Three-index inequalities that P, Q and G leave violated

Example 1: spiropentane, in the valence orbitals of 6-31G

Spiropentane (C₅H₈, SMILES C1CC12CC2, with its heavy atoms numbered from the left). Its nuclei are fixed at these points, in Å:
C1 0.535 −0.535 −1.27
C2 −0.535 0.535 −1.27
C3 0 0 0
C4 0.535 0.535 1.27
C5 −0.535 −0.535 1.27
H6 0.256 −1.535 −1.57
H7 1.535 −0.256 −1.57
H8 −0.256 1.535 −1.57
H9 −1.535 0.256 −1.57
H10 1.535 0.256 1.57
H11 0.256 1.535 1.57
H12 −1.535 −0.256 1.57
H13 −0.256 −1.535 1.57
We keep 28 electrons in 28 localized RHF/6-31G valence orbitals, freeze 10 core electrons and leave out everything beyond the span of the intrinsic atomic orbitals (built on a minimal ANO-RCC basis). Filled in Hartree–Fock: 1 = σ(C1–C2), 2 = σ(C1–C3), 3 = σ(C1–H6), 4 = σ(C1–H7), 5 = σ(C2–C3), 6 = σ(C2–H8), 7 = σ(C2–H9), 8 = σ(C3–C4), 9 = σ(C3–C5), 10 = σ(C4–C5), 11 = σ(C4–H10), 12 = σ(C4–H11), 13 = σ(C5–H12), 14 = σ(C5–H13). Empty: 15 = σ*(C1–C2), 16 = σ*(C1–C3), 17 = σ*(C1–H6), 18 = σ*(C1–H7), 19 = σ*(C2–C3), 20 = σ*(C2–H8), 21 = σ*(C2–H9), 22 = σ*(C3–C4), 23 = σ*(C3–C5), 24 = σ*(C4–C5), 25 = σ*(C4–H10), 26 = σ*(C4–H11), 27 = σ*(C5–H12), 28 = σ*(C5–H13).

H is the Hamiltonian in these orbitals, defined by its integrals rounded to doubles, and E₀ is its lowest singlet energy, in this finite basis and not the continuum. Energies are in millihartree, measured from the Hartree–Fock energy, rounded to −193.83127 hartree. Hartree–Fock means the solution that our iterations reach, which need not be the lowest. Bounds are proved, rounding errors included, and other numbers are only computed. The bounds are rounded outwards, and the windows between them come from the printed numbers. A solve can stop short of its optimum, usually by under 0.1 millihartree, so two solves of the same program can differ slightly.

A lower bound L comes from a semidefinite program that writes H − L as a sum of squares, plus terms that vanish at this electron number and spin. The P, Q and G conditions supply the squares O†O in which O is a sum of terms a_p a_q (P), of terms a†_p a†_q (Q), or of terms a†_p a_q and a constant (G). The T2′ condition supplies (C + u)†(C + u) + (C + v)(C + v)†, whose three-body parts cancel. Here C is a sum of cubic terms a†_p a_q a_r, and u and v are sums of single annihilators. The T1 condition supplies C†C + CC† with C a sum of terms a_p a_q a_r. For a singlet, T1 and T2′ each split by the spin of C, into a doublet and a quartet part. The quartet part of T2′ has no u or v, so it is plain T2. The dual program minimizes the energy over one- and two-electron density matrices that give the vanishing terms a zero mean and no allowed square a negative one. No real state need have these relaxed density matrices. A square's mean is a quadratic form in its coefficients, so each condition says that this form's matrix has no negative eigenvalue. To write it, we normal-order the terms with respect to Hartree–Fock, and count distinct products of spin-orbital operators as orthonormal.

An upper bound comes from a trial state, for which we try two or more choices of orbitals and starting point, suggested by a rough solve with the whole T2′ doublet, and keep the most promising. Apart from the bound, we compute the state's second-order perturbation correction, from a random sample of its terms if there are too many to sum.

A selected-CI trial state of about 1 million determinants in localized orbitals gives E₀ ≤ −324.9, and second-order perturbation theory would lower its energy by 2.7. P, Q and G give E₀ ≥ −468.7, so the window between the bounds is 143.8 wide.

We show by hand that no state has the relaxed density matrices of P, Q and G. Any C that is cubic in creators and annihilators has {C†, C} = C†C + CC† ≥ 0, and this anticommutator is at most a two-electron operator. To find short C that violate it, we take the terms that weigh most in the lowest eigenvectors of the T1 and T2 matrices, up to 900 for each spin and symmetry, and run a beam search over sums of up to four of them. Here are a few, picked for both violation and variety, with their coefficients rounded to integers. Spin orbitals are written as an orbital's number and a spin, n is a†a, and means are in thousandths. Everything is real, so ⟨{B†, A}⟩ = ⟨{A†, B}⟩.

Inequality 1 is of type T1, on 11 = σ(C4–H10), 12 = σ(C4–H11), 25 = σ*(C4–H10) and 26 = σ*(C4–H11).
Let A = a26↑ a25↑ a11↑ and B = a26↑ a25↑ a12↑.
{A†, A} = 1 − n11↑ − n25↑ − n26↑ + n11↑ n25↑ + n11↑ n26↑ + n25↑ n26↑
{B†, B} = 1 − n12↑ − n25↑ − n26↑ + n12↑ n25↑ + n12↑ n26↑ + n25↑ n26↑
{A†, B} = −a†11↑ a12↑ + n25↑ a†11↑ a12↑ + n26↑ a†11↑ a12↑
operator | trial state | relaxed
n11↑ | 989.23 | 984.32
n25↑ | 10.54 | 15.82
n26↑ | 10.54 | 15.82
n11↑ n25↑ | 1.27 | 0.84
n11↑ n26↑ | 10.00 | 9.13
n25↑ n26↑ | 0.16 | 6.47
a†11↑ a12↑ | 0.85 | 0.31
n25↑ a†11↑ a12↑ | 0.57 | 0.74
n26↑ a†11↑ a12↑ | 0.57 | 0.74
n12↑ | 989.23 | 984.32
n12↑ n25↑ | 10.00 | 9.13
n12↑ n26↑ | 1.27 | 0.84
At the relaxed density matrices:
⟨{A†, A}⟩ = 1000 − 984.32 − 15.82 − 15.82 + 0.84 + 9.13 + 6.47 = 0.48
⟨{B†, B}⟩ = 1000 − 984.32 − 15.82 − 15.82 + 9.13 + 0.84 + 6.47 = 0.48
⟨{A†, B}⟩ = −0.31 + 0.74 + 0.74 = 1.17
Take C = A − B. Then ⟨{C†, C}⟩ = 0.48 + 0.48 − 2·1.17 = −1.38.
That is negative, where the trial state gives 1.66. Imposing T1 on these triples of orbitals, with every choice of spins, raises the lower bound by 0.03.

Inequality 2 is of type T2, on 2 = σ(C1–C3), 4 = σ(C1–H7), 16 = σ*(C1–C3) and 18 = σ*(C1–H7).
Let A = a†4↓ a18↑ a4↑ and B = a†2↓ a16↑ a4↑.
{A†, A} = n4↓ + n4↑ n18↑ − n4↑ n4↓ − n4↓ n18↑
{B†, B} = n2↓ + n4↑ n16↑ − n2↓ n4↑ − n2↓ n16↑
{A†, B} = −a†18↑ a†2↓ a4↓ a16↑
operator | trial state | relaxed
n4↓ | 989.23 | 984.32
n4↑ n18↑ | 1.27 | 0.84
n4↑ n4↓ | 986.56 | 983.23
n4↓ n18↑ | 2.18 | 1.57
a†18↑ a†2↓ a4↓ a16↑ | −2.29 | −3.66
n2↓ | 985.72 | 977.98
n4↑ n16↑ | 13.86 | 14.10
n2↓ n4↑ | 975.71 | 970.06
n2↓ n16↑ | 6.32 | 7.13
At the relaxed density matrices:
⟨{A†, A}⟩ = 984.32 + 0.84 − 983.23 − 1.57 = 0.36
⟨{B†, B}⟩ = 977.98 + 14.10 − 970.06 − 7.13 = 14.89
⟨{A†, B}⟩ = 3.66
Take C = 4A − B. Then ⟨{C†, C}⟩ = 16·0.36 + 14.89 − 8·3.66 = −8.63.
That is negative, where the trial state gives 27.39. Imposing T2′ on these triples of orbitals, with every choice of spins and any u and v, raises the lower bound by 0.03.

Inequality 3 is of type T1, on 6 = σ(C2–H8), 7 = σ(C2–H9), 20 = σ*(C2–H8) and 21 = σ*(C2–H9).
Let A = a21↑ a7↑ a6↑ and B = a20↑ a7↑ a6↑.
{A†, A} = 1 − n6↑ − n7↑ − n21↑ + n6↑ n7↑ + n6↑ n21↑ + n7↑ n21↑
{B†, B} = 1 − n6↑ − n7↑ − n20↑ + n6↑ n7↑ + n6↑ n20↑ + n7↑ n20↑
{A†, B} = −a†21↑ a20↑ + n6↑ a†21↑ a20↑ + n7↑ a†21↑ a20↑
operator | trial state | relaxed
n6↑ | 989.23 | 984.32
n7↑ | 989.23 | 984.32
n21↑ | 10.54 | 15.82
n6↑ n7↑ | 978.66 | 975.34
n6↑ n21↑ | 10.00 | 9.13
n7↑ n21↑ | 1.27 | 0.84
a†21↑ a20↑ | 0.03 | 0.00
n6↑ a†21↑ a20↑ | −0.05 | −0.68
n7↑ a†21↑ a20↑ | −0.05 | −0.68
n20↑ | 10.54 | 15.82
n6↑ n20↑ | 1.27 | 0.84
n7↑ n20↑ | 10.00 | 9.13
At the relaxed density matrices:
⟨{A†, A}⟩ = 1000 − 984.32 − 984.32 − 15.82 + 975.34 + 9.13 + 0.84 = 0.85
⟨{B†, B}⟩ = 1000 − 984.32 − 984.32 − 15.82 + 975.34 + 0.84 + 9.13 = 0.85
⟨{A†, B}⟩ = 0.00 − 0.68 − 0.68 = −1.36
Take C = A + B. Then ⟨{C†, C}⟩ = 0.85 + 0.85 − 2·1.36 = −1.02.
That is negative, where the trial state gives 1.60. Imposing T1 on these triples of orbitals, with every choice of spins, raises the lower bound by 0.01.

Inequality 4 is of type T1, on 6 = σ(C2–H8), 7 = σ(C2–H9), 20 = σ*(C2–H8) and 21 = σ*(C2–H9).
Let A = a21↑ a6↑ a7↓, B = a20↑ a6↑ a7↓ and D = a20↑ a7↑ a7↓.
{A†, A} = 1 − n6↑ − n21↑ − n7↓ + n6↑ n21↑ + n6↑ n7↓ + n7↓ n21↑
{B†, B} = 1 − n6↑ − n20↑ − n7↓ + n6↑ n20↑ + n6↑ n7↓ + n7↓ n20↑
{D†, D} = 1 − n7↑ − n20↑ − n7↓ + n7↑ n20↑ + n7↑ n7↓ + n7↓ n20↑
{A†, B} = −a†21↑ a20↑ + n6↑ a†21↑ a20↑ + n7↓ a†21↑ a20↑
{A†, D} = a†6↑ a†21↑ a20↑ a7↑
{B†, D} = −a†6↑ a7↑ + n20↑ a†6↑ a7↑ + n7↓ a†6↑ a7↑
operator | trial state | relaxed
n6↑ | 989.23 | 984.32
n21↑ | 10.54 | 15.82
n7↓ | 989.23 | 984.32
n6↑ n21↑ | 10.00 | 9.13
n6↑ n7↓ | 979.18 | 975.48
n7↓ n21↑ | 2.18 | 1.57
a†21↑ a20↑ | 0.03 | 0.00
n6↑ a†21↑ a20↑ | −0.05 | −0.68
n7↓ a†21↑ a20↑ | −0.03 | −0.65
a†6↑ a†21↑ a20↑ a7↑ | −3.90 | −4.71
n20↑ | 10.54 | 15.82
n6↑ n20↑ | 1.27 | 0.84
n7↓ n20↑ | 9.93 | 8.92
a†6↑ a7↑ | 0.85 | 0.31
n20↑ a†6↑ a7↑ | 0.57 | 0.74
n7↓ a†6↑ a7↑ | 0.38 | 0.56
n7↑ | 989.23 | 984.32
n7↑ n20↑ | 10.00 | 9.13
n7↑ n7↓ | 986.56 | 983.23
At the relaxed density matrices:
⟨{A†, A}⟩ = 1000 − 984.32 − 15.82 − 984.32 + 9.13 + 975.48 + 1.57 = 1.72
⟨{B†, B}⟩ = 1000 − 984.32 − 15.82 − 984.32 + 0.84 + 975.48 + 8.92 = 0.78
⟨{D†, D}⟩ = 1000 − 984.32 − 15.82 − 984.32 + 9.13 + 983.23 + 8.92 = 16.82
⟨{A†, B}⟩ = 0.00 − 0.68 − 0.65 = −1.33
⟨{A†, D}⟩ = −4.71
⟨{B†, D}⟩ = −0.31 + 0.74 + 0.56 = 0.99
Take C = 4A + 4B + D. Then ⟨{C†, C}⟩ = 16·1.72 + 16·0.78 + 16.82 − 32·1.33 − 8·4.71 + 8·0.99 = −15.50.
That is negative, where the trial state gives 43.41. Imposing T1 on these triples of orbitals, with every choice of spins, raises the lower bound by 0.02.

Inequality 5 is of type T2, on 10 = σ(C4–C5), 11 = σ(C4–H10), 12 = σ(C4–H11), 22 = σ*(C3–C4), 25 = σ*(C4–H10) and 26 = σ*(C4–H11).
Let A = a†11↓ a26↑ a11↑, B = a†11↓ a25↑ a12↑, D = a†10↓ a22↑ a11↑ and F = a†25↓ a12↑ a11↑.
{A†, A} = n11↓ + n11↑ n26↑ − n11↑ n11↓ − n11↓ n26↑
{B†, B} = n11↓ + n12↑ n25↑ − n11↓ n12↑ − n11↓ n25↑
{D†, D} = n10↓ + n11↑ n22↑ − n10↓ n11↑ − n10↓ n22↑
{F†, F} = n25↓ + n11↑ n12↑ − n11↑ n25↓ − n12↑ n25↓
{A†, B} = a†11↑ a†26↑ a25↑ a12↑
{A†, D} = −a†26↑ a†10↓ a11↓ a22↑
{A†, F} = −a†26↑ a†25↓ a11↓ a12↑
{B†, D} = 0
{B†, F} = a†25↑ a†25↓ a11↓ a11↑
{D†, F} = −a†22↑ a†25↓ a10↓ a12↑
operator | trial state | relaxed
n11↓ | 989.23 | 984.32
n11↑ n26↑ | 10.00 | 9.13
n11↑ n11↓ | 986.56 | 983.23
n11↓ n26↑ | 9.93 | 8.92
a†11↑ a†26↑ a25↑ a12↑ | −3.90 | −4.71
a†26↑ a†10↓ a11↓ a22↑ | −0.27 | −1.89
a†26↑ a†25↓ a11↓ a12↑ | −17.20 | −16.62
n12↑ n25↑ | 10.00 | 9.13
n11↓ n12↑ | 979.18 | 975.48
n11↓ n25↑ | 2.18 | 1.57
a†25↑ a†25↓ a11↓ a11↑ | −86.99 | −107.81
n10↓ | 984.84 | 977.57
n11↑ n22↑ | 13.86 | 14.10
n10↓ n11↑ | 974.87 | 969.60
n10↓ n22↑ | 13.24 | 13.39
a†22↑ a†25↓ a10↓ a12↑ | −4.52 | −29.13
n25↓ | 10.54 | 15.82
n11↑ n12↑ | 978.66 | 975.34
n11↑ n25↓ | 2.18 | 1.57
n12↑ n25↓ | 9.93 | 8.92
At the relaxed density matrices:
⟨{A†, A}⟩ = 984.32 + 9.13 − 983.23 − 8.92 = 1.30
⟨{B†, B}⟩ = 984.32 + 9.13 − 975.48 − 1.57 = 16.40
⟨{D†, D}⟩ = 977.57 + 14.10 − 969.60 − 13.39 = 8.68
⟨{F†, F}⟩ = 15.82 + 975.34 − 1.57 − 8.92 = 980.67
⟨{A†, B}⟩ = −4.71
⟨{A†, D}⟩ = 1.89
⟨{A†, F}⟩ = 16.62
⟨{B†, F}⟩ = −107.81
⟨{D†, F}⟩ = 29.13
Take C = 15A + 10B − 6D + F. Then ⟨{C†, C}⟩ = 225·1.30 + 100·16.40 + 36·8.68 + 980.67 − 300·4.71 − 180·1.89 + 30·16.62 − 20·107.81 − 12·29.13 = −534.71.
That is negative, where the trial state gives 1265.19. Imposing T2′ on these triples of orbitals, with every choice of spins and any u and v, raises the lower bound by 0.10.

Now we try longer operators. For each condition below we find the lowest eigenvector of its whole matrix at the relaxed density matrices of P, Q and G. We rank its cubic terms by their squared coefficient times their diagonal element's height above that eigenvalue. We take the highest, with every choice of spins on the same orbitals, and impose the condition on those alone, with any u and v for T2′. The eigenvalues are those of that smaller matrix, in thousandths. A negative eigenvalue is a violation, and any above −0.05 is shown as 0.

T2′ doublet:
cubic terms | lowest eigenvalue | fifth | E₀ ≥ | gain
12 | 0 | 0 | −468.7 | 0.0
46 | −3.4 | 0 | −468.5 | 0.2
172 | −16.6 | −5.1 | −459.0 | 9.7
487 | −30.7 | −13.7 | −442.4 | 26.3
1572 | −43.3 | −25.4 | −409.6 | 59.1
4464 | −51.5 | −34.7 | −381.7 | 87.0
21952 (all) | −56.9 | −52.2 | −331.5 | 137.2

Example 2: methylcyclopropane with its C4–H11 and C4–H12 bonds stretched to 1.25 Å, in the valence orbitals of 6-31G

The definitions and methods carry over from above, with every symbol now referring to this example.

Methylcyclopropane (C₄H₈, SMILES CC1CC1, with its heavy atoms numbered from the left), with its C4–H11 and C4–H12 bonds stretched from 1.08 to 1.25 Å. Its nuclei are fixed at these points, in Å:
C1 −0.134 −0.014 −1.546
C2 0.503 0.012 −0.18
C3 −0.156 0.762 0.938
C4 −0.128 −0.737 0.954
H5 0.184 −0.897 −2.099
H6 −1.218 −0.033 −1.461
H7 0.152 0.868 −2.118
H8 1.587 0.032 −0.207
H9 0.464 1.296 1.642
H10 −1.098 1.249 0.735
H11 −1.197 −1.346 0.732
H12 0.611 −1.31 1.783
We keep 24 electrons in 24 localized RHF/6-31G valence orbitals, freeze 8 core electrons and leave out everything beyond the span of the intrinsic atomic orbitals (built on a minimal ANO-RCC basis). Filled in Hartree–Fock: 1 = σ(C1–C2), 2 = σ(C1–H5), 3 = σ(C1–H6), 4 = σ(C1–H7), 5 = σ(C2–C3), 6 = σ(C2–C4), 7 = σ(C2–H8), 8 = σ(C3–C4), 9 = σ(C3–H9), 10 = σ(C3–H10), 11 = σ(C4–H11), 12 = σ(C4–H12). Empty: 13 = σ*(C1–C2), 14 = σ*(C1–H5), 15 = σ*(C1–H6), 16 = σ*(C1–H7), 17 = σ*(C2–C3), 18 = σ*(C2–C4), 19 = σ*(C2–H8), 20 = σ*(C3–C4), 21 = σ*(C3–H9), 22 = σ*(C3–H10), 23 = σ*(C4–H11), 24 = σ*(C4–H12).

Energies are in millihartree, measured from the Hartree–Fock energy, rounded to −155.99654 hartree.

A selected-CI trial state of about 1 million determinants in localized orbitals gives E₀ ≤ −279.5, and second-order perturbation theory would lower its energy by 1.2. P, Q and G give E₀ ≥ −391.8, so the window between the bounds is 112.3 wide.

Inequality 1 is of type T1, on 11 = σ(C4–H11), 12 = σ(C4–H12), 23 = σ*(C4–H11) and 24 = σ*(C4–H12).
Let A = a24↑ a23↑ a11↑ and B = a24↑ a23↑ a12↑.
{A†, A} = 1 − n11↑ − n23↑ − n24↑ + n11↑ n23↑ + n11↑ n24↑ + n23↑ n24↑
{B†, B} = 1 − n12↑ − n23↑ − n24↑ + n12↑ n23↑ + n12↑ n24↑ + n23↑ n24↑
{A†, B} = −a†11↑ a12↑ + n23↑ a†11↑ a12↑ + n24↑ a†11↑ a12↑
operator | trial state | relaxed
n11↑ | 983.0 | 977.9
n23↑ | 17.0 | 22.6
n24↑ | 17.0 | 22.6
n11↑ n23↑ | 1.8 | 1.2
n11↑ n24↑ | 16.2 | 14.3
n23↑ n24↑ | 0.4 | 7.9
a†11↑ a12↑ | 1.5 | 0.6
n23↑ a†11↑ a12↑ | 0.9 | 1.2
n24↑ a†11↑ a12↑ | 0.9 | 1.2
n12↑ | 982.9 | 977.9
n12↑ n23↑ | 16.1 | 14.2
n12↑ n24↑ | 1.8 | 1.2
At the relaxed density matrices:
⟨{A†, A}⟩ = 1000 − 977.9 − 22.6 − 22.6 + 1.2 + 14.3 + 7.9 = 0.3
⟨{B†, B}⟩ = 1000 − 977.9 − 22.6 − 22.6 + 14.2 + 1.2 + 7.9 = 0.2
⟨{A†, B}⟩ = −0.6 + 1.2 + 1.2 = 1.8
Take C = A − B. Then ⟨{C†, C}⟩ = 0.3 + 0.2 − 2·1.8 = −3.1.
That is negative, where the trial state gives 2.2. Imposing T1 on these triples of orbitals, with every choice of spins, raises the lower bound by 0.08.

Inequality 2 is of type T2, on 8 = σ(C3–C4), 11 = σ(C4–H11), 20 = σ*(C3–C4) and 23 = σ*(C4–H11).
Let A = a†11↓ a23↑ a11↑ and B = a†8↓ a20↑ a11↑.
{A†, A} = n11↓ + n11↑ n23↑ − n11↑ n11↓ − n11↓ n23↑
{B†, B} = n8↓ + n11↑ n20↑ − n8↓ n11↑ − n8↓ n20↑
{A†, B} = −a†23↑ a†8↓ a11↓ a20↑
operator | trial state | relaxed
n11↓ | 982.97 | 977.94
n11↑ n23↑ | 1.82 | 1.22
n11↑ n11↓ | 979.44 | 976.53
n11↓ n23↑ | 3.06 | 2.23
a†23↑ a†8↓ a11↓ a20↑ | 3.03 | 4.44
n8↓ | 984.77 | 977.26
n11↑ n20↑ | 14.72 | 13.27
n8↓ n11↑ | 968.79 | 964.36
n8↓ n20↑ | 6.47 | 7.12
At the relaxed density matrices:
⟨{A†, A}⟩ = 977.94 + 1.22 − 976.53 − 2.23 = 0.40
⟨{B†, B}⟩ = 977.26 + 13.27 − 964.36 − 7.12 = 19.05
⟨{A†, B}⟩ = −4.44
Take C = 4A + B. Then ⟨{C†, C}⟩ = 16·0.40 + 19.05 − 8·4.44 = −10.07.
That is negative, where the trial state gives 36.63. Imposing T2′ on these triples of orbitals, with every choice of spins and any u and v, raises the lower bound by 0.03.

Inequality 3 is of type T1, on 11 = σ(C4–H11), 12 = σ(C4–H12), 23 = σ*(C4–H11) and 24 = σ*(C4–H12).
Let A = a23↑ a12↑ a24↓ and B = a24↑ a11↑ a24↓.
{A†, A} = 1 − n12↑ − n23↑ − n24↓ + n12↑ n23↑ + n12↑ n24↓ + n23↑ n24↓
{B†, B} = 1 − n11↑ − n24↑ − n24↓ + n11↑ n24↑ + n11↑ n24↓ + n24↑ n24↓
{A†, B} = a†12↑ a†23↑ a24↑ a11↑
operator | trial state | relaxed
n12↑ | 982.93 | 977.88
n23↑ | 17.02 | 22.61
n24↓ | 17.05 | 22.64
n12↑ n23↑ | 16.13 | 14.22
n12↑ n24↓ | 3.00 | 2.12
n23↑ n24↓ | 1.07 | 8.33
a†12↑ a†23↑ a24↑ a11↑ | −5.85 | −7.14
n11↑ | 982.97 | 977.94
n24↑ | 17.05 | 22.64
n11↑ n24↑ | 16.15 | 14.26
n11↑ n24↓ | 16.03 | 13.90
n24↑ n24↓ | 13.76 | 20.36
At the relaxed density matrices:
⟨{A†, A}⟩ = 1000 − 977.88 − 22.61 − 22.64 + 14.22 + 2.12 + 8.33 = 1.54
⟨{B†, B}⟩ = 1000 − 977.94 − 22.64 − 22.64 + 14.26 + 13.90 + 20.36 = 25.30
⟨{A†, B}⟩ = −7.14
Take C = 4A + B. Then ⟨{C†, C}⟩ = 16·1.54 + 25.30 − 8·7.14 = −7.18.
That is negative, where the trial state gives 33.27. Imposing T1 on these triples of orbitals, with every choice of spins, raises the lower bound by 0.02.

Inequality 4 is of type T2, on 8 = σ(C3–C4), 11 = σ(C4–H11), 12 = σ(C4–H12), 20 = σ*(C3–C4) and 23 = σ*(C4–H11).
Let A = a†8↑ a23↑ a11↑, B = a†12↑ a23↑ a11↑ and D = a†20↓ a23↓ a23↑.
{A†, A} = n8↑ − n8↑ n11↑ − n8↑ n23↑ + n11↑ n23↑
{B†, B} = n12↑ − n11↑ n12↑ + n11↑ n23↑ − n12↑ n23↑
{D†, D} = n20↓ − n20↓ n23↑ + n23↑ n23↓ − n20↓ n23↓
{A†, B} = a†12↑ a8↑ − n11↑ a†12↑ a8↑ − n23↑ a†12↑ a8↑
{A†, D} = −a†11↑ a†20↓ a23↓ a8↑
{B†, D} = −a†11↑ a†20↓ a23↓ a12↑
operator | trial state | relaxed
n8↑ | 984.77 | 977.26
n8↑ n11↑ | 968.11 | 963.75
n8↑ n23↑ | 16.21 | 13.85
n11↑ n23↑ | 1.82 | 1.22
a†12↑ a8↑ | 1.50 | 0.94
n11↑ a†12↑ a8↑ | 1.49 | 1.90
n23↑ a†12↑ a8↑ | −0.10 | −1.95
a†11↑ a†20↓ a23↓ a8↑ | 3.03 | 4.44
n12↑ | 982.93 | 977.88
n11↑ n12↑ | 966.30 | 964.37
n12↑ n23↑ | 16.13 | 14.22
a†11↑ a†20↓ a23↓ a12↑ | −0.36 | −1.47
n20↓ | 15.63 | 22.40
n20↓ n23↑ | 1.08 | 9.79
n23↑ n23↓ | 13.67 | 20.20
n20↓ n23↓ | 0.38 | 8.82
At the relaxed density matrices:
⟨{A†, A}⟩ = 977.26 − 963.75 − 13.85 + 1.22 = 0.88
⟨{B†, B}⟩ = 977.88 − 964.37 + 1.22 − 14.22 = 0.51
⟨{D†, D}⟩ = 22.40 − 9.79 + 20.20 − 8.82 = 23.99
⟨{A†, B}⟩ = 0.94 − 1.90 + 1.95 = 0.99
⟨{A†, D}⟩ = −4.44
⟨{B†, D}⟩ = 1.47
Take C = 3A − 3B + D. Then ⟨{C†, C}⟩ = 9·0.88 + 9·0.51 + 23.99 − 18·0.99 − 6·4.44 − 6·1.47 = −16.78.
That is negative, where the trial state gives 46.83. Imposing T2′ on these triples of orbitals, with every choice of spins and any u and v, raises the lower bound by 0.05.

Inequality 5 is of type T1, on 8 = σ(C3–C4), 12 = σ(C4–H12), 18 = σ*(C2–C4), 20 = σ*(C3–C4), 23 = σ*(C4–H11) and 24 = σ*(C4–H12).
Let A = a24↑ a12↑ a8↓, B = a24↑ a8↑ a12↓, D = a20↑ a12↑ a12↓ and F = a24↑ a18↑ a23↓.
{A†, A} = 1 − n12↑ − n24↑ − n8↓ + n12↑ n24↑ + n8↓ n12↑ + n8↓ n24↑
{B†, B} = 1 − n8↑ − n24↑ − n12↓ + n8↑ n24↑ + n8↑ n12↓ + n12↓ n24↑
{D†, D} = 1 − n12↑ − n20↑ − n12↓ + n12↑ n20↑ + n12↑ n12↓ + n12↓ n20↑
{F†, F} = 1 − n18↑ − n24↑ − n23↓ + n18↑ n24↑ + n18↑ n23↓ + n23↓ n24↑
{A†, B} = a†12↑ a†8↓ a12↓ a8↑
{A†, D} = a†24↑ a†8↓ a12↓ a20↑
{A†, F} = a†12↑ a†8↓ a23↓ a18↑
{B†, D} = a†8↑ a†24↑ a20↑ a12↑
{B†, F} = a†8↑ a†12↓ a23↓ a18↑
{D†, F} = 0
operator | trial state | relaxed
n12↑ | 982.93 | 977.88
n24↑ | 17.05 | 22.64
n8↓ | 984.77 | 977.26
n12↑ n24↑ | 1.80 | 1.20
n8↓ n12↑ | 968.75 | 964.30
n8↓ n24↑ | 16.10 | 13.25
a†12↑ a†8↓ a12↓ a8↑ | 0.68 | 0.59
a†24↑ a†8↓ a12↓ a20↑ | 3.03 | 4.39
a†12↑ a†8↓ a23↓ a18↑ | −4.93 | −31.57
n8↑ | 984.77 | 977.26
n12↓ | 982.93 | 977.88
n8↑ n24↑ | 16.23 | 13.92
n8↑ n12↓ | 968.75 | 964.30
n12↓ n24↑ | 3.00 | 2.12
a†8↑ a†24↑ a20↑ a12↑ | 5.10 | 6.71
a†8↑ a†12↓ a23↓ a18↑ | −4.66 | −30.71
n20↑ | 15.63 | 22.40
n12↑ n20↑ | 14.72 | 13.28
n12↑ n12↓ | 979.44 | 976.55
n12↓ n20↑ | 14.69 | 12.78
n18↑ | 15.78 | 22.74
n23↓ | 17.02 | 22.61
n18↑ n24↑ | 0.38 | 8.93
n18↑ n23↓ | 1.08 | 9.97
n23↓ n24↑ | 1.07 | 8.33
At the relaxed density matrices:
⟨{A†, A}⟩ = 1000 − 977.88 − 22.64 − 977.26 + 1.20 + 964.30 + 13.25 = 0.97
⟨{B†, B}⟩ = 1000 − 977.26 − 22.64 − 977.88 + 13.92 + 964.30 + 2.12 = 2.56
⟨{D†, D}⟩ = 1000 − 977.88 − 22.40 − 977.88 + 13.28 + 976.55 + 12.78 = 24.45
⟨{F†, F}⟩ = 1000 − 22.74 − 22.64 − 22.61 + 8.93 + 9.97 + 8.33 = 959.24
⟨{A†, B}⟩ = 0.59
⟨{A†, D}⟩ = 4.39
⟨{A†, F}⟩ = −31.57
⟨{B†, D}⟩ = 6.71
⟨{B†, F}⟩ = −30.71
Take C = 15A + 12B − 6D + F. Then ⟨{C†, C}⟩ = 225·0.97 + 144·2.56 + 36·24.45 + 959.24 + 360·0.59 − 180·4.39 − 30·31.57 − 144·6.71 − 24·30.71 = −801.85.
That is negative, where the trial state gives 1535.52. Imposing T1 on these triples of orbitals, with every choice of spins, raises the lower bound by 0.14.

Now we try longer operators.

T1 doublet:
cubic terms | lowest eigenvalue | fifth | E₀ ≥ | gain
16 | −3.3 | 0 | −391.6 | 0.2
46 | −9.1 | −2.1 | −390.1 | 1.7
139 | −11.6 | −8.2 | −386.0 | 5.8
427 | −13.7 | −10.1 | −381.4 | 10.4
1428 | −15.0 | −12.7 | −369.3 | 22.5
4600 (all) | −15.4 | −15.0 | −331.7 | 60.1

T2 quartet:
cubic terms | lowest eigenvalue | fifth | E₀ ≥ | gain
10 | −2.4 | 0 | −391.6 | 0.2
30 | −9.3 | −2.0 | −389.5 | 2.3
100 | −12.6 | −5.7 | −387.6 | 4.2
300 | −13.7 | −7.6 | −385.3 | 6.5
1000 | −14.8 | −9.5 | −379.1 | 12.7
3000 | −15.2 | −11.2 | −362.8 | 29.0
6624 (all) | −15.3 | −13.4 | −335.3 | 56.5

T2′ doublet:
cubic terms | lowest eigenvalue | fifth | E₀ ≥ | gain
17 | −3.3 | 0 | −391.7 | 0.1
49 | −13.1 | 0 | −389.8 | 2.0
165 | −24.2 | −6.5 | −382.8 | 9.0
487 | −35.3 | −16.2 | −366.1 | 25.7
1545 | −44.3 | −26.4 | −337.9 | 53.9
4440 | −49.6 | −35.0 | −312.6 | 79.2
13824 (all) | −51.7 | −47.0 | −283.3 | 108.5